Density-matrix bounds for cis-diazene (HNNH) as it twists about N1–N2, (8e, 8o)

The model geometry is planar C2v, with these bond lengths in Å: N1–N2 1.23; N1–H1, N2–H2 1.04. Angle: H1–N1–N2 113°. Dihedral: H1–N1–N2–H2 0°. From there the two halves turn rigidly about N1–N2, until the dihedral H1–N1–N2–H2 is θ = 0°, 30°, 60°, 90°, 120°, 150° and 180°. At each point H is the Coulomb Hamiltonian of 8 electrons in the 8 natural orbitals of a ¹A CASSCF/cc-pVDZ solution, with 4 inner orbitals (2 a, 2 b) kept full. This finite model is defined by its integrals in double precision, and its lower bounds say nothing about the continuum.

Orbitals at 0° (C2 labels; main atomic weights):
1 (a): mixed; N 2p 72%, N 2s 14%
2 (a): σ(N–H, N–N); N 2p 77%, H 1s 21%
3 (b): σ(N–H); N 2p 50%, H 1s 44%
4 (b): π(N1–N2); N 2p 99%
5 (a): π*(N1–N2); N 2p 99%
6 (b): σ*(N–H, N–N); N 2p 34%, H 1s 33%
7 (a): σ*(N–H); H 1s 58%, N 2p 22%
8 (b): σ*(N1–N2); N 2p 69%, H 1s 20%

E(θ) is H's lowest singlet eigenvalue, in millihartree (mEh) from −109.995 hartree. The correlation energy will mean its depth below the restricted Hartree–Fock solution of H that is reached from Φ, the closed-shell determinant of these orbitals with most weight in that state. How do the lower bounds hold up along this path, and do MP2 or coupled cluster fall below them?

Energy bounds are rounded outwards (lower ones down, upper ones up), and MP2, CCSD and CCSD(T) energies towards E. The bounds' gaps, and the percentages that follow, come from the printed numbers.

⟨H⟩ is linear in the one- and two-electron density matrices (the moments), so its minimum under conditions that every state obeys is a lower bound, here certified in interval arithmetic. The minimizing moments are called the optimum. With annihilators a, occupations n = a†a and their total N, ⟨B†B⟩ ≥ 0 for any linear combination B of monomials aa (D), a†a† (Q) or a†a (G). For aaa (T1) or a†aa (T2), the three-electron terms cancel in ⟨B†B + BB†⟩ ≥ 0. The moments are spin-invariant, and obey the sum rules ⟨X(N − 8)⟩ = ⟨XS_z⟩ = 0 for X = 1 or a†a.

Full CI gives the trial state Ψ (¹A), which is numerically exact, so the gaps below are the lower bounds' own slack.
θ | natural occupations | weight of Φ | correlation energy | E ≤
0° | 1.98 1.97 1.97 1.92 0.08 0.03 0.02 0.02 | 0.93 | 136 | −135.973
30° | 1.98 1.97 1.97 1.91 0.09 0.03 0.02 0.02 | 0.92 | 137 | −123.792
60° | 1.98 1.97 1.97 1.90 0.10 0.03 0.02 0.02 | 0.91 | 141 | −87.847
90° | 1.98 1.97 1.97 1.86 0.15 0.03 0.02 0.02 | 0.89 | 147 | −32.388
120° | 1.98 1.98 1.97 1.89 0.11 0.03 0.03 0.02 | 0.91 | 142 | −84.205
150° | 1.98 1.98 1.97 1.91 0.09 0.03 0.02 0.02 | 0.92 | 137 | −126.372
180° | 1.98 1.98 1.97 1.92 0.08 0.03 0.02 0.02 | 0.93 | 135 | −141.198

Lower bounds, with each gap as a share of the correlation energy:
θ | DQ | DQG | DQG+T1 | DQG+T1+T2
0° | −1096 (706%) | −147.11 (8.2%) | −139.37 (2.5%) | −136.451 (0.35%)
30° | −1088 (704%) | −135.26 (8.4%) | −127.34 (2.6%) | −124.270 (0.35%)
60° | −1067 (694%) | −100.27 (8.8%) | −91.77 (2.8%) | −88.328 (0.34%)
90° | −1047 (690%) | −46.64 (9.7%) | −36.93 (3.1%) | −32.877 (0.33%)
120° | −1084 (704%) | −97.64 (9.5%) | −88.22 (2.8%) | −84.687 (0.34%)
150° | −1082 (698%) | −138.60 (8.9%) | −129.96 (2.6%) | −126.847 (0.35%)
180° | −1083 (698%) | −153.09 (8.8%) | −144.66 (2.6%) | −141.671 (0.35%)
mean seconds | 0.4 | 0.6 | 1.4 | 9.9

Next is the DQG optimum, uncertified. An eigenvalue is the least value of a condition's mean square over B with coefficients of norm 1 (– if above −10⁻⁵).
θ | DQG gap | largest difference from Ψ's occupations | T1 eigenvalue | T2 eigenvalue | gap closed by T1
0° | 11.137 | 0.011 | −0.0046 | −0.0077 | 69%
30° | 11.468 | 0.012 | −0.0051 | −0.0079 | 69%
60° | 12.423 | 0.015 | −0.0056 | −0.0087 | 68%
90° | 14.252 | 0.022 | −0.0061 | −0.0099 | 68%
120° | 13.435 | 0.018 | −0.0059 | −0.0093 | 70%
150° | 12.228 | 0.013 | −0.0053 | −0.0085 | 71%
180° | 11.892 | 0.011 | −0.0050 | −0.0080 | 71%

At 0°, Ψ has the leading weights |22220000⟩ 0.926, |22202000⟩ 0.031, |21211001⟩ 0.0066 (digits are occupations of that point's natural orbitals, in order). The DQG optimum violates T1, for example on orbitals 2 [σ(N–H, N–N)], 7 [σ*(N–H)] and 8 [σ*(N1–N2)]. For B = a₈↑a₇↑a₂↑ (braces are anticommutators), {B†, B} = n₂↑n₇↑n₈↑ + (1−n₂↑)(1−n₇↑)(1−n₈↑) = 1 − n₂↑ − n₇↑ − n₈↑ + n₂↑n₇↑ + n₂↑n₈↑ + n₇↑n₈↑ has the mean 0.002 in Ψ, but −0.002 in that optimum. Alone, this inequality gives E ≥ −147.00, closing 1.0% of the gap.

That optimum also violates T2, for example on orbitals 2 [σ(N–H, N–N)], 3 [σ(N–H)] and 8 [σ*(N1–N2)]. Take B₁ = a†₂↓a₈↑a₃↑ and B₂ = a†₃↓a₈↑a₂↑.
rounded mean of | Ψ | DQG
{B₁†, B₁} = (1−n₂↓)n₃↑n₈↑ + n₂↓(1−n₃↑)(1−n₈↑) = n₂↓ − n₂↓n₃↑ − n₂↓n₈↑ + n₃↑n₈↑ | 0.0118 | 0.0120
{B₂†, B₂} = n₂↑(1−n₃↓)n₈↑ + (1−n₂↑)n₃↓(1−n₈↑) | 0.0040 | −0.0002
{B₁†, B₂} = −[n₈↑ + (1−n₈↑)]a†₃↑a†₃↓a₂↓a₂↑ = −a†₃↑a†₃↓a₂↓a₂↑ | −0.0034 | −0.0037
The last column's −0.0002 for B₂ is already impossible, and the cross term makes it worse. For B = B₁ + 3B₂, ⟨B†B + BB†⟩ = 0.0120 − 9×0.0002 − 6×0.0037 = −0.0120, against 0.0274 in Ψ. Alone, this 2×2 block gains next to nothing.

At 90°, where the DQG gap is largest in mEh, Ψ has the leading weights |22220000⟩ 0.894, |22202000⟩ 0.060, |21120110⟩ 0.0053. The DQG optimum violates T2, for example on orbitals 2 [σ(N–H, N–N)], 3 [σ(N–H)] and 8 [σ*(N1–N2)]. Take B₁ = a†₂↓a₈↑a₃↑ and B₂ = a†₃↓a₈↑a₂↑.
rounded mean of | Ψ | DQG
{B₁†, B₁} = (1−n₂↓)n₃↑n₈↑ + n₂↓(1−n₃↑)(1−n₈↑) = n₂↓ − n₂↓n₃↑ − n₂↓n₈↑ + n₃↑n₈↑ | 0.0117 | 0.0110
{B₂†, B₂} = n₂↑(1−n₃↓)n₈↑ + (1−n₂↑)n₃↓(1−n₈↑) | 0.0048 | 0.0009
{B₁†, B₂} = −[n₈↑ + (1−n₈↑)]a†₃↑a†₃↓a₂↓a₂↑ = −a†₃↑a†₃↓a₂↓a₂↑ | −0.0044 | −0.0053
In the last column the cross term's size exceeds the Cauchy–Schwarz limit √(0.0110×0.0009) = 0.0031. For B = B₁ + 2B₂, ⟨B†B + BB†⟩ = 0.0110 + 4×0.0009 − 4×0.0053 = −0.0066, against 0.0133 in Ψ. Alone, this 2×2 block gives E ≥ −46.62, closing 0.1% of the gap.

That optimum also violates T1, for example on orbitals 3 [σ(N–H)], 4 [π(N1–N2)] and 5 [π*(N1–N2)]. Take B₁ = a₄↑a₃↓a₃↑ and B₂ = a₅↓a₅↑a₄↑.
rounded mean of | Ψ | DQG
{B₁†, B₁} = n₃↑n₃↓n₄↑ + (1−n₃↑)(1−n₃↓)(1−n₄↑) = 1 − n₃↑ − n₃↓ − n₄↑ + n₃↑n₃↓ + n₃↑n₄↑ + n₃↓n₄↑ | 0.9099 | 0.9034
{B₂†, B₂} = n₄↑n₅↑n₅↓ + (1−n₄↑)(1−n₅↑)(1−n₅↓) | 0.0020 | 0.0011
{B₁†, B₂} = [n₄↑ + (1−n₄↑)]a†₃↑a†₃↓a₅↓a₅↑ = a†₃↑a†₃↓a₅↓a₅↑ | −0.0241 | −0.0451
In the last column the cross term's size exceeds the Cauchy–Schwarz limit √(0.9034×0.0011) = 0.0315. For B = B₁ + 14B₂, ⟨B†B + BB†⟩ = 0.9034 + 196×0.0011 − 28×0.0451 = −0.1438, against 0.6271 in Ψ. Alone, this 2×2 block gains next to nothing.

At 180°, Ψ has the leading weights |22220000⟩ 0.926, |22202000⟩ 0.030, |12211100⟩ 0.0060. The DQG optimum violates T1, for example on orbitals 2 [mixed], 4 [π(N1–N2)] and 5 [π*(N1–N2)]. Take B₁ = a₄↑a₂↓a₂↑ and B₂ = a₅↓a₅↑a₄↑.
rounded mean of | Ψ | DQG
{B₁†, B₁} = n₂↑n₂↓n₄↑ + (1−n₂↑)(1−n₂↓)(1−n₄↑) = 1 − n₂↑ − n₂↓ − n₄↑ + n₂↑n₂↓ + n₂↑n₄↑ + n₂↓n₄↑ | 0.9440 | 0.9443
{B₂†, B₂} = n₄↑n₅↑n₅↓ + (1−n₄↑)(1−n₅↑)(1−n₅↓) | 0.0006 | 0.0004
{B₁†, B₂} = [n₄↑ + (1−n₄↑)]a†₂↑a†₂↓a₅↓a₅↑ = a†₂↑a†₂↓a₅↓a₅↑ | −0.0125 | −0.0398
In the last column the cross term's size exceeds the Cauchy–Schwarz limit √(0.9443×0.0004) = 0.0194. For B = B₁ + 16B₂, ⟨B†B + BB†⟩ = 0.9443 + 256×0.0004 − 32×0.0398 = −0.2269, against 0.6976 in Ψ. Alone, this 2×2 block, the better of two tried, gives E ≥ −153.05, closing 0.3% of the gap.

MP2, CCSD (iterated from the CISD amplitudes) and CCSD(T) are floating-point values for the same H, on the restricted Hartree–Fock solution that Φ relaxes to.
θ | HOMO–LUMO gap (hartree) | MP2 | CCSD | CCSD(T)
0° | 0.76 | −112.8 | −135.01 | −135.31
30° | 0.74 | −100.0 | −122.76 | −123.10
60° | 0.69 | −62.0 | −86.61 | −87.07
90° | 0.61 | −1.5 | −30.66 | −31.49
120° | 0.66 | −57.2 | −83.05 | −83.43
150° | 0.73 | −102.6 | −125.39 | −125.68
180° | 0.76 | −118.3 | −140.26 | −140.53
All the values shown lie above the upper bounds, and so above E.

One point's lower bound and another's upper bound enclose E(90°) − E(180°), which the trial energies put at 108.81.
conditions | at least | at most | width over that
DQG | −46.64 − (−141.198) = 94.558 | −32.388 − (−153.09) = 120.702 | 24%
DQG+T1 | −36.93 − (−141.198) = 104.268 | −32.388 − (−144.66) = 112.272 | 7.4%
DQG+T1+T2 | −32.877 − (−141.198) = 108.321 | −32.388 − (−141.671) = 109.283 | 0.88%
DQG+T1 proves that 180° is the lowest of these points in this orbital space, whereas DQG cannot rule out 0°.